Three strictly correlated electrons in a dot of 15 squares

In the continuous plane, the density ρ is constant on unit squares, listed with their lowest corners: A (2,0) 0.1, B (1,1) 0.2, C (2,1) 0.2, D (3,1) 0.1, E (0,2) 0.1, F (1,2) 0.4, G (2,2) 0.4, H (3,2) 0.2, J (0,3) 0.1, K (1,3) 0.3, L (2,3) 0.4, M (3,3) 0.2, P (1,4) 0.1, Q (3,4) 0.1, R (1,5) 0.1. Pairs at distance d repel with w = 1/√(d² + 1). V is the least mean repulsion of any plan, a joint distribution of the 3 positions with density ρ.

Bounds on V are rounded outwards (lower ones down, upper ones up), and the constant κ is rounded up. Gaps come from the printed numbers.

With ∫rρ = (6.6, 8.5) and ∫r²ρ = 44.600, the mean d² of a pair is at most (44.600 − 115.81/3) ≈ 5.997, which would need a fixed centre of mass. As w is falling and convex in d², V ≥ 1.134.

A plan on cell centres becomes a continuous one, with the same distances, when all particles slide together across their cells. This one gives V ≤ 1.339:
probability | cells | d² | repulsion, rounded
0.1 | AFL | 5, 9, 2 | 0.4082 + 0.3162 + 0.5774 = 1.3018
0.1 | BGP | 2, 9, 5 | 0.5774 + 0.3162 + 0.4082 = 1.3018
0.1 | BHK | 5, 4, 5 | 0.4082 + 0.4472 + 0.4082 = 1.2636
0.05 | CJL | 8, 4, 4 | 0.3333 + 0.4472 + 0.4472 = 1.2277
0.15 | CKM | 5, 5, 4 | 0.4082 + 0.4082 + 0.4472 = 1.2636
0.1 | DFL | 5, 5, 2 | 0.4082 + 0.4082 + 0.5774 = 1.3938
0.1 | EGL | 4, 5, 1 | 0.4472 + 0.4082 + 0.7071 = 1.5625
0.05 | FGQ | 1, 8, 5 | 0.7071 + 0.3333 + 0.4082 = 1.4486
0.05 | FGR | 1, 9, 10 | 0.7071 + 0.3162 + 0.3015 = 1.3248
0.05 | FHL | 4, 2, 2 | 0.4472 + 0.5774 + 0.5774 = 1.6020
0.05 | FHR | 4, 9, 13 | 0.4472 + 0.3162 + 0.2673 = 1.0307
0.05 | GJM | 5, 2, 9 | 0.4082 + 0.5774 + 0.3162 = 1.3018
0.05 | GKQ | 2, 5, 5 | 0.5774 + 0.4082 + 0.4082 = 1.3938

For a lower bound, take any plan and round each coordinate up or down at random, independently and without bias, to a mesh of spacing h. That adds a variance of h²/6 on average, so if w″ ≤ κ the repulsion rises by at most κh²/6 for each pair and axis, or κh² in all. Here w″ peaks at d² = 1.5, and κ = 0.203 suffices. Whatever the plan, each cell's weight goes equally to its corners, giving node occupations m. So for any potential u on the nodes, the rounded plan costs at least the mesh bound, Σmu + min(repulsion − Σu), minimized over all their configurations. For h = 1, with an optimal u rounded:
y = 0, x = 2, 3: m = 0.025, 0.025; u = 0.055, 0.036
y = 1, x = 1, 2, 3, 4: m = 0.05, 0.125, 0.1, 0.025; u = 0.192, 0.269, 0.233, 0.128
y = 2, x = 0, 1, 2, 3, 4: m = 0.025, 0.175, 0.3, 0.225, 0.075; u = 0.164, 0.399, 0.569, 0.439, 0.233
y = 3, x = 0, 1, 2, 3, 4: m = 0.05, 0.225, 0.375, 0.3, 0.1; u = 0.2, 0.483, 0.716, 0.569, 0.269
y = 4, x = 0, 1, 2, 3, 4: m = 0.025, 0.125, 0.2, 0.175, 0.075; u = 0.132, 0.314, 0.483, 0.399, 0.196
y = 5, x = 1, 2, 3, 4: m = 0.05, 0.05, 0.025, 0.025; u = 0.132, 0.2, 0.164, 0.072
y = 6, x = 1, 2: m = 0.025, 0.025; u = 0, 0.026
Rounded down, Σmu is 1.2644 and the minimum is −0.0583, with particles at (2, 1), (2, 3) and (4, 4).

Finer meshes, with upper bounds from sliding plans across cells of side h (the best of which stands for V in gap/V), give
h | nodes | mesh bound | κh², rounded up | V ≥ | V ≤ | gap/V | time
1 | 27 | 1.206 | 0.203 | 1.003 | 1.339 | 27% | 0.03 s
1/2 | 83 | 1.247 | 0.051 | 1.196 | 1.279 | 6.6% | 0.1 s
1/3 | 169 | 1.255 | 0.023 | 1.232 | 1.270 | 3.0% | 0.6 s
1/4 | 285 | 1.2588 | 0.0127 | 1.2461 | 1.2666 | 1.6% | 3 s

Averages over the finest plan (uncertified):
one electron in | the others' centre | nearest neighbour
A, around (2.5, 0.5) | (2.2, 3.2) | 2.4
B, around (1.5, 1.5) | (2.5, 3.4) | 1.8
C, around (2.5, 1.5) | (1.9, 3.4) | 1.8
D, around (3.5, 1.5) | (1.9, 3.2) | 2.1
E, around (0.5, 2.5) | (2.7, 2.9) | 2.1
F, around (1.5, 2.5) | (2.7, 3.1) | 1.6
G, around (2.5, 2.5) | (1.9, 3.2) | 1.6
H, around (3.5, 2.5) | (1.6, 3.0) | 1.9
J, around (0.5, 3.5) | (2.7, 2.6) | 2.1
K, around (1.5, 3.5) | (2.7, 2.3) | 1.7
L, around (2.5, 3.5) | (2.0, 2.2) | 1.7
M, around (3.5, 3.5) | (1.7, 2.5) | 1.9
P, around (1.5, 4.5) | (2.4, 2.2) | 2.0
Q, around (3.5, 4.5) | (1.9, 2.4) | 2.3
R, around (1.5, 5.5) | (2.2, 2.5) | 2.9